Effective mass along ∇x from the ground state's density, in a rectangular lattice with plane group p2mm

In the infinite continuum, H = −∇² + (∇²√ρ)/√ρ has ground state √ρ, where

ρ = 1 − 0.35 C₁ − 0.5 C₂
C₁ = cos x
C₂ = cos x cos y

The coordinates are the phases of the reciprocal basis vectors, in which ∇² = ∂x² + 0.5∂y². For small k along ∇x the lowest band is φ|k|². Bound φ = m/m*, which is also a mean-field condensate's superfluid fraction at this density.

Bounds are rounded outwards (lower ones down, upper ones up). Percentages come from the printed numbers.

For periodic u, the state √ρ exp(iκ(x + u)) has energy κ²J, where J = ⟨ρ|∇(x + u)|²⟩ is a mean over the cell. The best u is exact to order κ², so φ = min J. Term by term, 0.15 ≤ ρ ≤ 1.85, so φ ≥ 0.15. By Cauchy–Schwarz, any conserved current also gives a lower bound. A uniform one gives φ ≥ 1/⟨1/ρ⟩ ≥ 0.81, and straight streamlines (Leggett) the mean of each line's harmonic mean, φ ≥ 0.85. At fixed x, ρ averages to 1 − 0.35 cos x, so the best u(x) gives the harmonic mean of that, φ ≤ 0.94.

Any u has a residual r = ∇·ρ∇(x + u), and correcting it would lower J by exactly ⟨r (−∇·ρ∇)⁻¹ r⟩. Replacing ρ there by its extremes puts the minimum between J − R/0.15 and J − R/1.85, where R = ⟨r (−∇²)⁻¹ r⟩. These five waves are needed, with −∇²f = tf:

wave | t | mean square
f₁ = sin x | 1 | 1/2
f₂ = sin x cos y | 1.5 | 1/4
f₃ = sin 2x | 4 | 1/2
f₄ = sin 2x cos y | 4.5 | 1/4
f₅ = sin 2x cos 2y | 6 | 1/4

∇x·∇C₁ = −f₁ and ∇x·∇C₂ = −f₂. So u = 0 has r = 0.35 f₁ + 0.5 f₂ and R = 0.35²×(1/2)/1 + 0.5²×(1/4)/1.5 ≈ 0.1029, giving 0.31 ≤ φ ≤ 0.95, which gains nothing from below. Next vary u in f₁ and f₂.

−∇·(C₁∇f₁) = f₃
−∇·(C₂∇f₁) = f₄
−∇·(C₁∇f₂) = (5/4) f₄
−∇·(C₂∇f₂) = (1/2) f₃ + (3/4) f₅

With coefficients c₁ and c₂, J = 1 − 0.35 c₁ − 0.25 c₂ + 0.5 c₁² + 0.375 c₂². Near its minimum, u = 0.35 f₁ + 0.33 f₂ has J ≈ 0.8971 and
r = 0.005 f₂ + 0.205 f₃ + 0.319375 f₄ + 0.12375 f₅.
Then R ≈ 0.01156 (49% from f₄, 45% from f₃, 5.5% from f₅ and the rest from f₂), so 0.820 ≤ φ ≤ 0.891. The best u has the symmetry of ∇x·∇ρ, and all such waves up to a cutoff give:

symmetrized waves in u | J ≤ | φ ≥ | φ ≤ | width/(1 − φ) | time
2 with t ≤ 1.5 | 0.898 | 0.819 | 0.891 | 60% | 0.7 ms
5 with t ≤ 4.5 | 0.885 | 0.866 | 0.884 | 15% | 0.7 ms
11 with t ≤ 9.5 | 0.8815 | 0.8764 | 0.8811 | 3.9% | 0.7 ms
25 with t ≤ 24 | 0.88035 | 0.87947 | 0.88028 | 0.68% | 0.7 ms
57 with t ≤ 51 | 0.880129 | 0.880103 | 0.880127 | 0.020% | 0.8 ms
126 with t ≤ 114 | 0.88012143 | 0.88012097 | 0.88012139 | 0.00035% | 2 ms

So 1.13620690 ≤ m*/m ≤ 1.13620745. Second order in ρ − 1 gives 1 − 0.1029, which is provably too high, by about 14% of 1 − φ. Along ∇y, φ lies in [0.977, 0.978], so that direction is lighter.

Changing the modulation gives:

ρ | second order | certified φ
1 − 0.175 C₁ − 0.25 C₂ | 0.974 | [0.973, 0.974]
1 − 0.5 C₂ | 0.958 | [0.956, 0.957]
1 − 0.35 C₁ | 0.939 | [0.936, 0.937]